An off-centre donor in a parabolic well and a perpendicular magnetic field

The confinement has ω_z = 4, and B = 1 lies along z. In effective atomic units and without spin, H = ½(p + A)² + 8(z − 2)² − 1/r, with A = (−½y, ½x, 0). Enclose E, the lowest level with L_z = m = −3, in the 3D continuum.

Bounds, including intermediate ones, are rounded outwards (lower ones down, upper ones up). Gaps and percentages come from the printed numbers.

In this sector H = H₀ − 1/r with H₀ = ½p² + 0.125ρ² + 8z² − 32z + 30.5, where ρ² = x² + y². Its transverse frequency is 0.5. Its spectrum in the sector starts at E₀ = 4·0.5 + 0.5·4 − 1.5 = 2.5.

Dropping the harmonic terms leaves the Coulomb level n = 4, so E ≥ −1/32 − 1.5. By the diamagnetic inequality, 0.25(p + A)² − 1/r ≥ −0.5/0.5. The rest of H is at least 1.6642, so E ≥ 0.6642. The tangent 0.125ρ² ≥ 1.4385 − 4.13875/ρ² turns |m| = 3 into 0.85 and n into 1.85, so dropping the well in z, E ≥ −0.2076. Giving 0.06p² to the attraction puts its level n = 4 at −0.03125/0.12. Then H₀ − 0.06p² starts at 4·√0.88 − 1.5 ≥ 2.2523. Together, E ≥ 1.9918. From above, the trial function r³ e^(−λr) with nℓ = 4f has ⟨H⟩ = 0.5λ² − 0.25λ + 30.5 + 22.5/λ², and λ = 2.7 gives E ≤ 36.5565.

To prove E ≥ ε, show that H − ε has no negative eigenvalue. For a share t of the kinetic energy, write H − ε = [t(p² + λ²)/2 − 1/r] + W. The bracket is diagonal in the Sturmians, which are Coulomb functions with the common exponent λ and ⟨1/r⟩ = 1. Its entries are tλn − 1, with n = radial nodes + ℓ + 1, so only the first few are negative. If W ≥ 0, then W ≥ WP(PWP)⁻¹PW for any projector P (Aronszajn), and with P on a few Sturmians that leaves a finite matrix. For one function φ, with w = ⟨s, Wφ⟩ on each Sturmian s, the determinant changes sign, so that one negative eigenvalue is lifted, if ⟨φ, Wφ⟩ + Σw²/(tλn − 1) < 0. Sturmians left out of a table have w = 0.

Take t = 0.1, λ = 2.2 and ε = 2.05. Then H₀ − 0.05p² starts at 4·√0.9 − 1.5 ≥ 2.2947. That is at least ε + tλ²/2 = 2.292, so W ≥ 0. For the single Sturmian φ with nℓ = 4f,
  Wφ = [7.92/r + 26.03 + 0.125ρ² + 8z² − 32z]φ.
The table has each operator's element between s and φ at λ = 1. By scaling, w is their sum with the weights 26.03/2.2 ≈ 11.832, 0.125/2.2³ ≈ 0.011739, 8/2.2³ ≈ 0.75131 and −32/2.2² ≈ −6.6116, plus 7.92 for s = φ.
s (nℓ) | overlap | ρ² | z² | z | w | tλn − 1 | w²/(tλn − 1)
4f | 4 | 80 | 10 | 0 | 63.70 | −0.12 | −33810
5f | −√2 | −60√2 | −15√2/2 | 0 | −25.70 | 0.1 | 6605
5g | 0 | 0 | 0 | 5√2 | −46.75 | 0.1 | 21860
6f | 0 | 40 | 5 | 0 | 4.226 | 0.32 | 55.81
6g | 0 | 0 | 0 | −√5 | 14.78 | 0.32 | 682.7
6h | 0 | −8√5 | 8√5 | 0 | 13.23 | 0.32 | 547.0
7f | 0 | −4√30/3 | −√30/6 | 0 | −0.7716 | 0.54 | 1.103
7h | 0 | 4√15/3 | −4√15/3 | 0 | −3.819 | 0.54 | 27.01
The last column and ⟨φ, Wφ⟩ = 63.70 add up to −4000 < 0. That lifts the bracket's only negative entry, so E ≥ 2.05.

Now P takes all Sturmians with n ≤ N. The upper bound is Rayleigh–Ritz's in the same shells, with its own λ, and both are checked in interval arithmetic.
N | functions | λ | t | lower | upper | gap/binding | seconds, given λ
4 | 1 | 2.3 | 0.095 | 2.0 | 37 | 120 | 0.01
5 | 3 | 2.4 | 0.08 | 2.1 | 15 | 43 | 0.01
6 | 6 | 2.6 | 0.066 | 2.14 | 6.6 | 15 | 0.01
8 | 15 | 2.6 | 0.06 | 2.17 | 3.7 | 5.0 | 0.01
10 | 28 | 3 | 0.048 | 2.186 | 2.84 | 2.2 | 0.01
13 | 55 | 3 | 0.0471 | 2.192 | 2.34 | 0.49 | 0.02
17 | 105 | 3 | 0.0466 | 2.1959 | 2.225 | 0.096 | 0.04
23 | 210 | 4 | 0.03027 | 2.19682 | 2.1984 | 0.0052 | 0.2
31 | 406 | 6 | 0.01515 | 2.196884 | 2.196940 | 1.8e-4 | 1
39 | 666 | 6 | 0.01514 | 2.196905 | 2.196924 | 6.3e-5 | 3
The binding energy obeys 0.303076 ≤ E₀ − E ≤ 0.303095, and relative gaps use its lower end. The earlier lower bounds fall short of the best upper one by 1230% (free atom), 506% (diamagnetic inequality), 793% (tangent), 68% (shared kinetic energy) and 48% (one-function projection).

Keeping only the lowest angular momenta, at N = 23 and the same λ, with t searched afresh:
max ℓ | its weight in ψ at N = 39 (uncertified) | lower | upper
3 | 0.1369 | 1.9 | 37
4 | 0.3529 | 2.0 | 14
5 | 0.2974 | 2.11 | 5.6
6 | 0.0863 | 2.14 | 3.4
7 | 0.0351 | 2.175 | 2.87

The best Ritz function's moments (uncertified), with the first trial's in brackets, are ⟨1/r⟩ ≈ 0.305 (0.675), ⟨ρ²⟩ ≈ 7.64 (2.74), ⟨z²⟩ ≈ 4.11 (0.343) and ⟨z⟩ ≈ 2.00 (0).

Varying the offset, which leaves E₀ the same:
offset | binding at least | at most
0.2 | 0.39630 | 0.39636
1.2 | 0.35255 | 0.35265
2 | 0.30307 | 0.30310
2.6 | 0.26893 | 0.26910

The sector's lowest level of H + gz is concave in g, and its slope is the mean ⟨z⟩. So the chords between lower bounds at ±g and E ≤ 2.196924 enclose that mean.
g | lower at g | lower at −g | mean ≥ | ≤
10 | 19.033200 | −20.892772 | 1.68 | 2.31
1 | 4.161880 | 0.169387 | 1.964 | 2.028
0.1 | 2.396217 | 1.996965 | 1.9929 | 1.9996